Weighted cluster bounds for the extended Hubbard model on a two-dimensional net with four-rings, 8-rings and four sites per cell at n = 1

Spin-½ electrons move on an infinite two-dimensional lattice with sites A, B, C and D in each cell. Each cell's bonds, with the far end's cell offset in brackets, are of two types:
  α: A–B, A–B(1,0)
  β: A–C, A–D, A–C(1,1), D–A(1,1)
Coordination numbers are 6 for A, and 2 for B, C and D.

  H = Σ_bonds [−t T_ij + V q_i q_j] + Σ_sites (U/2) q_i²,

with T_ij = Σ_σ (c†_iσ c_jσ + h.c.) and q_i = n_i − 1. Here t = 1, V = 1.5 and U = 8. There is n = 1 electron per site, and e is the ground-state energy per site. How well do clusters of 2 to 9 sites bound e from below?

Bounds are rounded outwards (lower ones down, upper ones up), and levels are rounded down unless marked “about”. Unless stated otherwise, gaps and percentages come from the printed numbers.

Single bonds. Sharing each site's terms equally among its bonds writes H as a sum of two-site operators h.
  α, 2 per cell (1 = A, 2 = B): h = −T_12 + 1.5 q_1 q_2 + (2/3) q_1² + 2 q_2². Its covalent and even ionic singlets form [[0, −2], [−2, 7/6]]. With N = 0 to 4 electrons the lowest levels are 25/6, 4/3 − (1/3)√13 ≥ 0.1314, −1.5, 4/3 − (1/3)√13 ≥ 0.1314 and 25/6.
  β, 4 per cell (1 = A, 2 = C): the same h as α.
The minima add, so e ≥ [2 × (−1.5) + 4 × (−1.5)]/4 = −2.2500.

Upper bounds come from trial states. Uncorrelated sites, filled at random so as to minimize just the on-site terms, have energy 0. A Hartree–Fock state (local spins up to 0.46, a net spin of 0.25 per site) gives e ≤ −0.4188. Separate strips holding 11/12 of the bonds, in matrix-product states of bond dimension 120, give e ≤ −0.4274. A gap is the distance from a lower bound to −0.4274, relative to the energy 0.4274 gained over the uncorrelated sites.

Anderson's clusters. Averaging a ground state over the lattice's symmetries keeps its energy and gives equivalent terms equal means. The equivalent sites are C ~ D. So if a cluster operator h has the same total coefficient, for each type of term, as one cell of H, then 4e = ⟨h⟩, which is at least the lowest level λ of h over all sectors of particle number and Sᶻ. Particle–hole symmetry makes a chemical potential unnecessary. A cluster's means refer to the lowest state of h, or to a mixture if there are several. The table gives the lower bound on e when each total is shared equally, and when the shares are optimized. Sites are named by position, so B10 is site B of cell (1,0).
row | sites | shape | bonds | largest sector | equal weights | optimized | gap | seconds
(a) | A00 B00 C00 | path | 1α 1β | 9 | −1.5139 | −1.5139 | 254% | <0.1
(b) | A00 B00 D00 C11 | star | 1α 2β | 36 | −1.0273 | −1.0273 | 140% | <0.1
(c) | A00 B00 D00 A11 | path | 1α 2β | 36 | −1.2931 | −1.0920 | 155% | <0.1
(d) | A00 B00 D00 A11 C11 | 4-ring, one dangling site | 1α 4β | 100 | −1.0548 | −0.8607 | 101% | 0.1
(e) | A00 B00 D00 A11 B11 C11 | 4-ring, two dangling sites | 2α 4β | 400 | −0.8286 | −0.8286 | 94% | 0.1
(f) | A00 D00 A01 A11 B11 C11 | 4-ring, two dangling sites | 2α 4β | 400 | −0.8249 | −0.7256 | 70% | 0.4
(g) | A00 D00 A11 B11 C11 D11 C22 | 4-ring, three dangling sites | 1α 6β | 1225 | −0.9779 | −0.7461 | 75% | 1
(h) | A00 D00 A11 B11 C11 D11 A22 | 4-ring, three dangling sites | 1α 6β | 1225 | −1.1304 | −0.7870 | 84% | 1
(i) | A00 D00 A11 B11 C11 D11 A22 C22 | two 4-rings, one dangling site | 1α 8β | 4900 | −1.0564 | −0.7399 | 73% | 4
(j) | A00 D00 A11 B11 C11 D11 B21 C22 | 4-ring, four dangling sites | 2α 6β | 4900 | −0.7363 | −0.5620 | 31% | 4
(k) | A00 D00 A11 B11 C11 D11 B21 A22 C22 | two 4-rings, two dangling sites | 2α 8β | 15876 | −0.7845 | −0.5471 | 28% | 36
With equal weights (d), (g), (h), (i) and (k) each lose to some smaller cluster. Optimized, (f) with 6 sites beats every equal-weight row. At equal size, optimized (j) beats (i) despite having fewer bonds.

Number the sites as listed, from 1. Row (c) has bonds α 12, β 13 34. Its optimized weights round to
  h = −2 T_12 − 3 T_13 − T_34 + 4.4 q_1² − 0.4 q_4² + 4 q_2² + 8 q_3² + 3 q_1 q_2 + 2.75 q_1 q_3 + 3.25 q_3 q_4.
With 0, 1, 2, … electrons the lowest levels are about 25.00, 9.19, −0.59, −4.375, −4.367, −4.375, −0.59, 9.19, 25.00. The proved minimum gives e ≥ −4.3755/4 ≥ −1.0939. A separate certificate, not shown, has less rounded coefficients, and its own minimum over all particle numbers gives −1.0920.

Row (d) has bonds α 12, β 13 15 34 45. Its optimized weights round to
  h = −2 T_12 − 3.23(T_13 + T_15)/2 − 0.77(T_34 + T_45)/2 + 4.21 q_1² − 0.21 q_4² + 4 q_2² + 8(q_3² + q_5²)/2 + 3 q_1 q_2 + 2.81(q_1 q_3 + q_1 q_5)/2 + 3.19(q_3 q_4 + q_4 q_5)/2.
The levels are about 25.00, 13.09, 5.09, −0.13, −3.445, −3.442, −3.445, −0.13, 5.09, 13.09, 25.00. The proved minimum gives e ≥ −3.4452/4 = −0.8613. A separate certificate with less rounded coefficients gives −0.8607.

Row (f) has bonds α 35 45, β 12 16 24 46. Its optimized weights round to
  h = −0.51 T_35 − 1.49 T_45 − 1.33(T_12 + T_16)/2 − 2.67(T_24 + T_46)/2 − 0.18 q_1² − 0.04 q_3² + 4.22 q_4² + 4 q_5² + 8(q_2² + q_6²)/2 + 1.38 q_3 q_5 + 1.62 q_4 q_5 + 1.56(q_1 q_2 + q_1 q_6)/2 + 4.44(q_2 q_4 + q_4 q_6)/2.
The levels are about 25.00, 13.43, 6.01, 0.96, −2.57, −2.903, −2.902, −2.903, −2.57, 0.96, 6.01, 13.43, 25.00. The proved minimum gives e ≥ −2.9026/4 ≥ −0.7257. A separate certificate with less rounded coefficients gives −0.7256.

Row (j) has bonds α 34 37, β 12 15 23 35 36 38. In its certificate, h is the sum over rows of the coefficient times the average of the operators.
operators | equal share | mean at equal shares (uncertified) | optimized coefficient, rounded
T_ij on β bonds, total −4:
  T_12, T_15 | 1/3 | 0.92 | −0.73
  T_23, T_35 | 1/3 | 0.40 | −2.18
  T_36, T_38 | 1/3 | 0.52 | −1.09
q_i² on A, total 4:
  q_1² | 1/2 | 0.17 | −0.16
  q_3² | 1/2 | 0.34 | 4.16
q_i² on C and D, total 8:
  q_2², q_5² | 1/2 | 0.11 | 7.25
  q_6², q_8² | 1/2 | 0.05 | 0.75
q_i q_j on β bonds, total 6:
  q_1 q_2, q_1 q_5 | 1/3 | −0.08 | 1.23
  q_2 q_3, q_3 q_5 | 1/3 | −0.03 | 2.24
  q_3 q_6, q_3 q_8 | 1/3 | −0.03 | 2.53
The terms that leave no choice add −2(T_34 + T_37)/2 + 4(q_4² + q_7²)/2 + 3(q_3 q_4 + q_3 q_7)/2.
The levels are about 25.00, 12.46, 5.94, 2.35, −0.15, −1.58, −1.95, −2.247, −2.248, −2.247, −1.95, −1.58, −0.15, 2.35, 5.94, 12.46, 25.00. The proved minimum gives e ≥ −2.2479/4 ≥ −0.5620. Equal weights let ⟨T_12⟩ exceed ⟨T_23⟩ by 0.52, and the optimum brings both to about 0.58.

Reweighting (j) gains 0.1743, or 56% of its gap at equal weights. By the unrounded bounds of separate runs, reweighting only q_i² gives 53% of that gain, only T_ij gives 20% and only q_i q_j gives 12%. Reweighting all but q_i² gives 23%, all but T_ij gives 91% and all but q_i q_j gives over 99%.

The gap 0.1346 of (j) splits among the terms of H by the difference of their uncertified means:
term | coefficient per site | mean in the bound | in the best trial state | part of the gap
T_ij on α bonds | −0.5 | 0.7789 | 0.4401 | 0.169
T_ij on β bonds | −1 | 0.5752 | 0.5336 | 0.042
q_i² on A | 1 | 0.2556 | 0.1843 | −0.071
q_i² on B | 1 | 0.0859 | 0.0632 | −0.023
q_i² on C and D | 2 | 0.0796 | 0.0734 | −0.012
q_i q_j on α bonds | 0.75 | −0.0589 | −0.0273 | 0.024
q_i q_j on β bonds | 1.5 | −0.0358 | −0.0317 | 0.006

Result: −0.5471 ≤ e ≤ −0.4274, a gap of 28%. The lower bound comes from row (k), by a separate certificate that is not shown. The best mean-field energy found, −0.4188, is too high by 0.0086 to 0.1283.